Replacing the long-range repulsion in a 12-dot piece of the triangular lattice by a short-range lower bound

The dots, with one orbital each, lie on a triangular grid:

   1
 2   3   4   5   6
       7   8   9
        10  11
          12

The 21 nearest-neighbour bonds are 1–2–3–4–5–6, 7–8–9, 10–11–12, 1–3, 3–7, 4–7, 4–8, 5–8, 5–9, 6–9, 7–10, 8–10, 8–11, 9–11 and 10–12. The Hamiltonian is H = −t Σ hᵢⱼ + U Σ nᵢ↑nᵢ↓ + Σ Vᵢⱼnᵢnⱼ, where hᵢⱼ = Σσ (c†ᵢσ cⱼσ + h.c.) hops along a bond. Here t = 1 and U = 20, so energies are in units of t. The last sum has each pair of dots once. At r spacings apart, Vᵢⱼ is 6/r rounded to 0.01.

E₀ is the lowest energy of this finite extended Hubbard model with three electrons. How much of the repulsion can a short-range model keep, while staying below it as an operator?

Bounds are rounded outwards (lower ones down, upper ones up), and the uniform repulsion W is rounded down. Errors come from the printed numbers.

Up to one-body terms the repulsion is ½Σᵢⱼ Vᵢⱼnᵢnⱼ, with Vᵢᵢ = U. Some of its rows are:
dot 1: 20.00, 6.00, 6.00, 3.46, 2.27, 1.66, 3.00, 2.27, 1.73, 2.00, 1.66, 1.50
dot 3: 6.00, 6.00, 20.00, 6.00, 3.00, 2.00, 6.00, 3.46, 2.27, 3.00, 2.27, 2.00
dot 4: 3.46, 3.00, 6.00, 20.00, 6.00, 3.00, 6.00, 6.00, 3.46, 3.46, 3.00, 2.27
dot 5: 2.27, 2.00, 3.00, 6.00, 20.00, 6.00, 3.46, 6.00, 6.00, 3.00, 3.46, 2.27
dot 6: 1.66, 1.50, 2.00, 3.00, 6.00, 20.00, 2.27, 3.46, 6.00, 2.27, 3.00, 2.00
dot 8: 2.27, 2.27, 3.46, 6.00, 6.00, 3.46, 6.00, 20.00, 6.00, 6.00, 6.00, 3.46

Put xᵢ = nᵢ − ρᵢ, with ρ = (0.39, 0.39, 0.18, 0.09, 0.27, 0.33, 0.09, 0.18, 0.24, 0.27, 0.24, 0.33) rounded from the symmetry-averaged density of H's numerical ground state and adjusted so that Σxᵢ = 0; all eigenvalues below are on such neutral vectors. If V − W is positive semidefinite on them, dropping ½x·(V − W)x can only lower the energy. This is Onsager's argument, and it leaves the repulsion W and a one-body potential. The simpler model's ground state, tried in the full H, also gives an upper bound. A uniform on-site W can be as large as V's least eigenvalue, 11.814, whose charge pattern is (0.10, 0.10, −0.45, 0.31, 0.11, −0.17, 0.31, −0.66, 0.21, 0.11, 0.21, −0.17). With W = 11.81, the dropped term's mean in H's numerical ground state is spread over V's eigenvectors as follows.

eigenvalue v | ⟨x²⟩ along it | ½(v − 11.81)⟨x²⟩
11.814 | 0.1865 | 0.0004
11.909 | 0.1989 | 0.010
12.224 | 0.2289 | 0.047
12.499 | 0.2458 | 0.085
13.919 | 0.3845 | 0.405
14.135 | 0.2271 | 0.264
15.144 | 0.2156 | 0.359
15.714 | 0.2299 | 0.449
20.289 | 0.1235 | 0.524
23.529 | 0.0800 | 0.469
28.347 | 0.0243 | 0.201

A small semidefinite program then chooses, for each of three ranges, a W that is positive semidefinite on neutral vectors and makes that mean nearly least, and V − W ⪰ 0 is checked exactly after rounding. The table has one entry of each symmetry class where some W isn't 0.

dot or pair | V | W on-site | W up to one bond | W up to two bonds
1 | 20.00 | 13.83 | 16.78 | 18.31
3 | 20.00 | 12.24 | 15.91 | 16.78
4 | 20.00 | 11.13 | 14.27 | 17.35
5 | 20.00 | 12.20 | 15.92 | 16.92
6 | 20.00 | 13.51 | 17.37 | 17.83
8 | 20.00 | 10.93 | 14.16 | 16.84
9 | 20.00 | 11.97 | 15.73 | 18.07
1–2 | 6.00 | 0 | 2.99 | 4.47
1–3 | 6.00 | 0 | 2.66 | 3.68
3–4 | 6.00 | 0 | 1.73 | 3.41
4–5 | 6.00 | 0 | 1.74 | 3.21
4–7 | 6.00 | 0 | 1.96 | 3.38
4–8 | 6.00 | 0 | 1.35 | 3.11
5–6 | 6.00 | 0 | 2.98 | 3.45
5–8 | 6.00 | 0 | 1.50 | 3.01
5–9 | 6.00 | 0 | 2.39 | 3.57
6–9 | 6.00 | 0 | 2.79 | 4.04
8–9 | 6.00 | 0 | 1.42 | 3.48
9–11 | 6.00 | 0 | 1.92 | 4.11
1–4 | 3.46 | 0 | 0 | 1.39
1–7 | 3.00 | 0 | 0 | 0.99
3–5 | 3.00 | 0 | 0 | 0.32
3–8 | 3.46 | 0 | 0 | 0.66
4–6 | 3.00 | 0 | 0 | 0.67
4–9 | 3.46 | 0 | 0 | 1.18
4–10 | 3.46 | 0 | 0 | 0.78
4–11 | 3.00 | 0 | 0 | 0.75
5–10 | 3.00 | 0 | 0 | 0.40
5–11 | 3.46 | 0 | 0 | 1.15
6–8 | 3.46 | 0 | 0 | 0.88
6–11 | 3.00 | 0 | 0 | 1.11

Each interacting model's energy is certified by Cholesky factorization in every spin sector, in about 0.06 s. The best determinant found gives −0.213, which is 0.309 above the last row's upper bound. Errors are measured from that bound, as shares of this correlation energy.

W | largest eigenvalue of V − W | dropped term's mean in H's state | Σ⟨nᵢ↑nᵢ↓⟩ in the simpler model | E₀ ≥ | E₀ ≤ | lower bound's error
none (Hartree) | 28.35 | 15.479 | 0.27 | −19.720 | 7.226 | 6213%
uniform on-site | 16.54 | 2.813 | 0.02 | −3.776 | 0.198 | 1053%
on-site | 15.54 | 1.934 | 0.02 | −3.095 | 0.489 | 833%
up to one bond | 6.29 | 0.501 | 0.01 | −1.068 | −0.469 | 177%
up to two bonds | 1.13 | 0.113 | 0.01 | −0.638 | −0.521 | 38%
all of V | 0.00 | 0.000 | 0.01 | −0.523 | −0.522 | –

A lower bound loses the dropped mean plus whatever the simpler model gains by relaxing: in the row “on-site”, 1.934 + 0.639 = 2.573. Cutting V off in the fluctuations x, while keeping the one-body potential, isn't safe. Taking U alone or U and the bonds' Vᵢⱼ as W leaves least eigenvalues of −8.19 and −8.73 in V − W, and gives energies of about 5.142 and −0.294, both above E₀.